One electron in N₂H₄¹⁷⁺, with neighbouring nuclei 0.5 bohr apart

Nuclei of charges 7, 7, 1, 1, 1 and 1 are fixed at the corners ±x, ±y and ±z of a regular octahedron of edge 0.5 bohr. In atomic units and in the continuum, an electron has h = −∇²/2 − Σ Zₖ/rₖ. Bound its lowest level E.

Final and intermediate bounds are rounded outwards (lower ones down, upper ones up), with their coefficients rounded in the safe direction and distances between nuclei down. Gaps come from the printed bounds.

1. The united atom. With kinetic shares 7/18, 7/18, 1/18, 1/18, 1/18, 1/18, h is an average of atoms of charge 18, so E ≥ −18²/2 = −162.

2. One function on each nucleus. With K = (κ² − ∇²)/2, each 1/rₖ is K/κ on e^(−κrₖ) and at most K/(2κ) on its K-orthogonal complement (Coulomb Sturmians). In K's inner product their normalized overlap is S = (1 + κd)e^(−κd) at distance d. So h's nth level is at least −κ²/2 if Σ Zₖ + λₙ ≤ 2κ, where λₙ is the nth largest eigenvalue of SₖₗZₗ.
At κ = 12.6, S is at most 0.0135 (d = 0.5) and 0.0014 (d = 0.5√2), and λ₁ is at most the largest row sum with the weights 1, 1, 0.031, 0.031, 0.031, 0.031:
nuclei 1 and 2: 7 + 0.124·0.0135 + 7·0.0014 ≤ 7.012
nuclei 3, 4, 5 and 6: 1 + (14.062·0.0135 + 0.031·0.0014)/0.031 ≤ 7.126
As 18 + 7.126 ≤ 2·12.6, E ≥ −12.6²/2 = −79.38.

3. A ball around each nucleus. For any vector field F, −∇² ≥ div F − F². Take F outward, of size Z(1 − x²) with x = r/a, in disjoint balls of radius a, and zero outside. In a ball that leaves the potential −W, with W ≤ Z²(1 − x²)²/2 + 2Zx/a + Σ Zₖ/(dₖ − ax), summed over the other nuclei at distances dₖ. That sum is convex, so it lies below its chord. The resulting quartic is convex for x ≥ 0.6, and below that x² − x⁴/2 ≥ 0.82x². Outside the balls the attraction is harmonic, so it peaks on a surface, where it's below W. Hence E ≥ −max W.
Nuclei 1 and 2, a = 0.3: the chord runs from 4/0.5 + 7/0.7071 ≤ 17.90 to 4/0.2 + 7/0.4071 ≤ 37.20, so
W ≤ 42.4 + 65.97x − 49x² + 49x⁴/2 ≤ max(42.4 + 0.6·65.97 − 0.36·40.18, 83.87) = 83.87.
Nuclei 3, 4, 5 and 6, a = 0.2: the chord runs from 16/0.5 + 1/0.7071 ≤ 33.42 to 16/0.3 + 1/0.5071 ≤ 55.31, so
W ≤ 33.92 + 31.89x − x² + x⁴/2 ≤ max(33.92 + 0.6·31.89 − 0.36·0.82, 65.31) = 65.31.
So E ≥ −83.87.

4. A trial state. Put e^(−s) at nucleus 1, with s = 7r. Its kinetic energy is (1/2)·7², and its potential is 7·v(s), with v = 1/s − (1/s + 1)e^(−2s).
Charge 7 at the centre: v = 1.
Charge 4 at distance 0.5: s = 3.5 and v ≥ 0.28454.
Charge 7 at distance 0.5√2: s ≤ 4.9498 and v ≥ 0.20196.
So E ≤ (1/2)·7² − 7·(7 + 4·0.28454 + 7·0.20196) ≤ −42.36.

Result: −79.38 ≤ E ≤ −42.36. Relative to the trial state's total binding, 42.36, the gaps are 282% (united atom), 87.4% (Sturmians) and 98.0% (balls). A Gaussian basis gives −44.29 (uncertified), 35.09 above the lower bound and 1.93 below the upper. The nuclei repel by 60/0.5 + 51/(0.5√2) ≥ 192.12, so the total is at least 112.74, above the −49/2 of separated nuclei.

Second case. Nuclei of charges 7, 7, 1, 1, 1 and 1 are fixed at the corners ±x, ±y and ±z of a regular octahedron of edge 0.8 bohr.

1. The united atom. As in the last case.

2. One function on each nucleus.
At κ = 12.6, S is at most 0.0005 (d = 0.8) and 0.0001 (d = 0.8√2), and λ₁ is at most the largest row sum with the weights 1, 1, 0.01, 0.01, 0.01, 0.01:
nuclei 1 and 2: 7 + 0.04·0.0005 + 7·0.0001 ≤ 7.001
nuclei 3, 4, 5 and 6: 1 + (14.02·0.0005 + 0.01·0.0001)/0.01 ≤ 1.702
As 18 + 7.001 ≤ 2·12.6, E ≥ −12.6²/2 = −79.38.

3. A ball around each nucleus.
Nuclei 1 and 2, a = 0.48: the chord runs from 4/0.8 + 7/1.131 ≤ 11.19 to 4/0.32 + 7/0.651 ≤ 23.26, so
W ≤ 35.69 + 41.24x − 49x² + 49x⁴/2 ≤ max(35.69 + 41.24²/(4·40.18), 52.43) = 52.43.
Nuclei 3, 4, 5 and 6, a = 0.32: the chord runs from 16/0.8 + 1/1.131 ≤ 20.89 to 16/0.48 + 1/0.811 ≤ 34.57, so
W ≤ 21.39 + 19.93x − x² + x⁴/2 ≤ max(21.39 + 0.6·19.93 − 0.36·0.82, 40.82) = 40.82.
So E ≥ −52.43.

4. A trial state. Put e^(−s) at nucleus 1, with s = 7r. Its kinetic energy is (1/2)·7², and its potential is 7·v(s), with v = 1/s − (1/s + 1)e^(−2s).
Charge 7 at the centre: v = 1.
Charge 4 at distance 0.8: s = 5.6 and v ≥ 0.17855.
Charge 7 at distance 0.8√2: s ≤ 7.9196 and v ≥ 0.12626.
So E ≤ (1/2)·7² − 7·(7 + 4·0.17855 + 7·0.12626) ≤ −35.68.

Result: −52.43 ≤ E ≤ −35.68. Relative to the trial state's total binding, 35.68, the gaps are 354% (united atom), 122% (Sturmians) and 46.9% (balls). The nuclei repel by 60/0.8 + 51/(0.8√2) ≥ 120.07, so the total is at least 67.64, above the −49/2 of separated nuclei.

Third case. Nuclei of charges 7, 7, 1, 1, 1 and 1 are fixed at the corners ±x, ±y and ±z of a regular octahedron of edge 1.2 bohr.

1. The united atom. As in the last case.

2. A ball around each nucleus.
Nuclei 1 and 2, a = 0.72: the chord runs from 4/1.2 + 7/1.697 ≤ 7.459 to 4/0.48 + 7/0.977 ≤ 15.50, so
W ≤ 31.959 + 27.49x − 49x² + 49x⁴/2 ≤ max(31.959 + 27.49²/(4·40.18), 34.949) ≤ 36.67.
Nuclei 3, 4, 5 and 6, a = 0.48: the chord runs from 16/1.2 + 1/1.697 ≤ 13.93 to 16/0.72 + 1/1.217 ≤ 23.05, so
W ≤ 14.43 + 13.29x − x² + x⁴/2 ≤ max(14.43 + 0.6·13.29 − 0.36·0.82, 27.22) = 27.22.
So E ≥ −36.67.

3. A trial state. Put e^(−s) at nucleus 1, with s = 7r. Its kinetic energy is (1/2)·7², and its potential is 7·v(s), with v = 1/s − (1/s + 1)e^(−2s).
Charge 7 at the centre: v = 1.
Charge 4 at distance 1.2: s = 8.4 and v ≥ 0.11904.
Charge 7 at distance 1.2√2: s ≤ 11.880 and v ≥ 0.084175.
So E ≤ (1/2)·7² − 7·(7 + 4·0.11904 + 7·0.084175) ≤ −31.95.

Result: −36.67 ≤ E ≤ −31.95. Relative to the trial state's total binding, 31.95, the gaps are 407% (united atom) and 14.8% (balls). The nuclei repel by 60/1.2 + 51/(1.2√2) ≥ 80.05, so the total is at least 43.38, above the −49/2 of separated nuclei.